Casimir bounds for a Heisenberg magnet on a sawtooth ring of four triangles

Site i has spin sᵢ and spin vector Sᵢ (ħ = 1). Enclose the lowest eigenvalue E₀ of
  (a) H = S₁·S₂ + S₁·S₃ + S₁·S₇ + S₁·S₈ + S₂·S₃ + S₃·S₄ + S₃·S₅ + S₄·S₅ + S₅·S₆ + S₅·S₇ + S₆·S₇ + S₇·S₈, with spin 3/2 on sites 1, 3, 5 and 7; 1/2 on sites 2, 4, 6 and 8
  (b) H = 2S₁·S₂ + 3S₁·S₃ + 3S₁·S₇ + 2S₁·S₈ + 2S₂·S₃ + 2S₃·S₄ + 3S₃·S₅ + 2S₄·S₅ + 2S₅·S₆ + 3S₅·S₇ + 2S₆·S₇ + 2S₇·S₈, with all spins 1/2
  (c) H = S₁·S₂ + S₁·S₃ + S₁·S₇ + S₁·S₈ + S₂·S₃ + S₃·S₄ + S₃·S₅ + S₄·S₅ + S₅·S₆ + S₅·S₇ + S₆·S₇ + S₇·S₈, with all spins 1/2

Bounds are rounded outwards (lower ones down, upper ones up). Percentages come from the rounded numbers as printed.

(a) Giving each term its own lowest eigenvalue, E₀ ≥ −25. Larger blocks can do better, and the addition of angular momenta solves some of them.

If the spins of two groups of sites add up to p ≥ q, the scalar product of their spin vectors is at least −q(p + 1). Allowing stars (a site with some of its neighbours), write H as the sum of the left sides in
  (1/2)S₁·(S₂ + S₃ + S₇ + S₈) ≥ −(1/2)·(3/2)·5 = −15/4
  (1/2)S₂·(S₁ + S₃) ≥ −(1/2)·(1/2)·4 = −1
  (1/2)S₃·(S₁ + S₂ + S₄ + S₅) ≥ −15/4
  (1/2)S₄·(S₃ + S₅) ≥ −1
  (1/2)S₅·(S₃ + S₄ + S₆ + S₇) ≥ −15/4
  (1/2)S₆·(S₅ + S₇) ≥ −1
  (1/2)S₇·(S₁ + S₅ + S₆ + S₈) ≥ −15/4
  (1/2)S₈·(S₁ + S₇) ≥ −1
The shared terms add up: 1/2 + 1/2 = 1 for S₁·S₂, S₁·S₃, S₁·S₇, S₁·S₈, S₂·S₃, S₃·S₄, S₃·S₅, S₄·S₅, S₅·S₆, S₅·S₇, S₆·S₇, S₇·S₈. So E₀ ≥ −19.

Over all pairs of a group with total spin S, Σ Sᵢ·Sⱼ = [S(S+1) − Σ sᵢ(sᵢ+1)]/2. Allowing fully connected groups, write H as the sum of the left sides in
  S₁·S₂ + S₁·S₃ + S₂·S₃ ≥ (3/4 − 2·(15/4) − 3/4)/2 = −15/4
  S₁·S₇ + S₁·S₈ + S₇·S₈ ≥ −15/4
  S₃·S₄ + S₃·S₅ + S₄·S₅ ≥ −15/4
  S₅·S₆ + S₅·S₇ + S₆·S₇ ≥ −15/4
So E₀ ≥ −15. Allowing bipartite blocks (two groups with every bond between them) gains nothing.

For an upper bound, take the state with
  S₃ + S₇ (spin 3) and S₁ + S₅ (spin 3) coupled to spin 0, with scalar product −12
  S₂ᶻ = S₆ᶻ = S₈ᶻ = 1/2, S₄ᶻ = −1/2
In a group of sites at its largest spin p, Sᵢ acts as sᵢ/p times the group's spin, and an inner bond gives sᵢsⱼ. A bond between separate factors of the state gives ⟨Sᵢᶻ⟩⟨Sⱼᶻ⟩. This gives ⟨H⟩ = −3 − 3 − 3 − 3 = −12.

Hence −15 ≤ E₀ ≤ −12, a gap of 25% of the trial energy's depth below the spectrum's mean (at 0). Numerically (uncertified) E₀ ≈ −12.9236, so the lower bound has 69% of the slack.

(b) Term by term, E₀ ≥ −21.

Allowing stars, write H as the sum of the left sides in
  S₁·(S₂ + S₈) ≥ −(1/2)·2 = −1
  S₁·(S₂ + S₃ + S₇ + S₈) ≥ −(1/2)·3 = −3/2
  2S₃·(S₁ + S₂ + S₄ + S₅) ≥ −2·(1/2)·3 = −3
  S₅·(S₄ + S₆) ≥ −1
  S₅·(S₃ + S₄ + S₆ + S₇) ≥ −3/2
  2S₇·(S₁ + S₅ + S₆ + S₈) ≥ −3
Here 1 + 1 = 2 for S₁·S₂, S₁·S₈, S₄·S₅, S₅·S₆; 1 + 2 = 3 for S₁·S₃, S₁·S₇, S₅·S₇; 2 + 1 = 3 for S₃·S₅. So E₀ ≥ −11.

Allowing fully connected groups, write H as the sum of the left sides in
  S₁·(S₃ + S₇) ≥ −1
  S₅·(S₃ + S₇) ≥ −1
  2[S₁·S₂ + S₁·S₃ + S₂·S₃] ≥ 2(3/4 − 3·(3/4))/2 = −3/2
  2[S₁·S₇ + S₁·S₈ + S₇·S₈] ≥ −3/2
  2[S₃·S₄ + S₃·S₅ + S₄·S₅] ≥ −3/2
  2[S₅·S₆ + S₅·S₇ + S₆·S₇] ≥ −3/2
Here 1 + 2 = 3 for S₁·S₃, S₁·S₇, S₃·S₅, S₅·S₇. So E₀ ≥ −8. Allowing bipartite blocks gains nothing.

For an upper bound, take a + b, where a = (1,2)(3,4)(5,6)(7,8), b = (1,8)(2,3)(4,5)(6,7) are products of singlets (↑↓ − ↓↑)/√2. Between two of them, Sᵢ·Sⱼ is −3/4 or 3/4 times the overlap if their bonds link i to j in an odd or even number of steps, and otherwise 0. So
  ⟨a|H|a⟩ = (3/4)(−2 − 2 − 2 − 2) = −6
  ⟨a|b⟩ = −1/8, ⟨a|H|b⟩ = (−3/32)(−2 + 3 + 3 − 2 − 2 − 2 + 3 − 2 − 2 + 3 − 2 − 2) = 3/8
  ⟨b|H|b⟩ = (3/4)(−2 − 2 − 2 − 2) = −6
and ⟨H⟩ = [−6 + 2·(3/8) − 6]/[1 + 2·(−1/8) + 1] = −45/7 ≤ −6.4285.

Hence −8 ≤ E₀ ≤ −6.4285, a gap of 24% of the trial energy's depth below the spectrum's mean (at 0). Numerically E₀ ≈ −6.8284, so the lower bound has 75% of the slack.

(c) Term by term, E₀ ≥ −9.

Allowing stars, write H as the sum of the left sides in
  S₁·(S₂ + S₈) ≥ −1
  S₃·(S₁ + S₂ + S₄ + S₅) ≥ −3/2
  S₅·(S₄ + S₆) ≥ −1
  S₇·(S₁ + S₅ + S₆ + S₈) ≥ −3/2
So E₀ ≥ −5.

Allowing fully connected groups, write H as the sum of the left sides in
  S₁·S₂ + S₁·S₃ + S₂·S₃ ≥ (3/4 − 3·(3/4))/2 = −3/4
  S₁·S₇ + S₁·S₈ + S₇·S₈ ≥ −3/4
  S₃·S₄ + S₃·S₅ + S₄·S₅ ≥ −3/4
  S₅·S₆ + S₅·S₇ + S₆·S₇ ≥ −3/4
So E₀ ≥ −3.

For an upper bound, take the state with
  the singlets S₁·S₈ = S₂·S₃ = S₄·S₅ = S₆·S₇ = −3/4
This gives ⟨H⟩ = −3/4 − 3/4 − 3/4 − 3/4 = −3. The bounds meet, so E₀ = −3.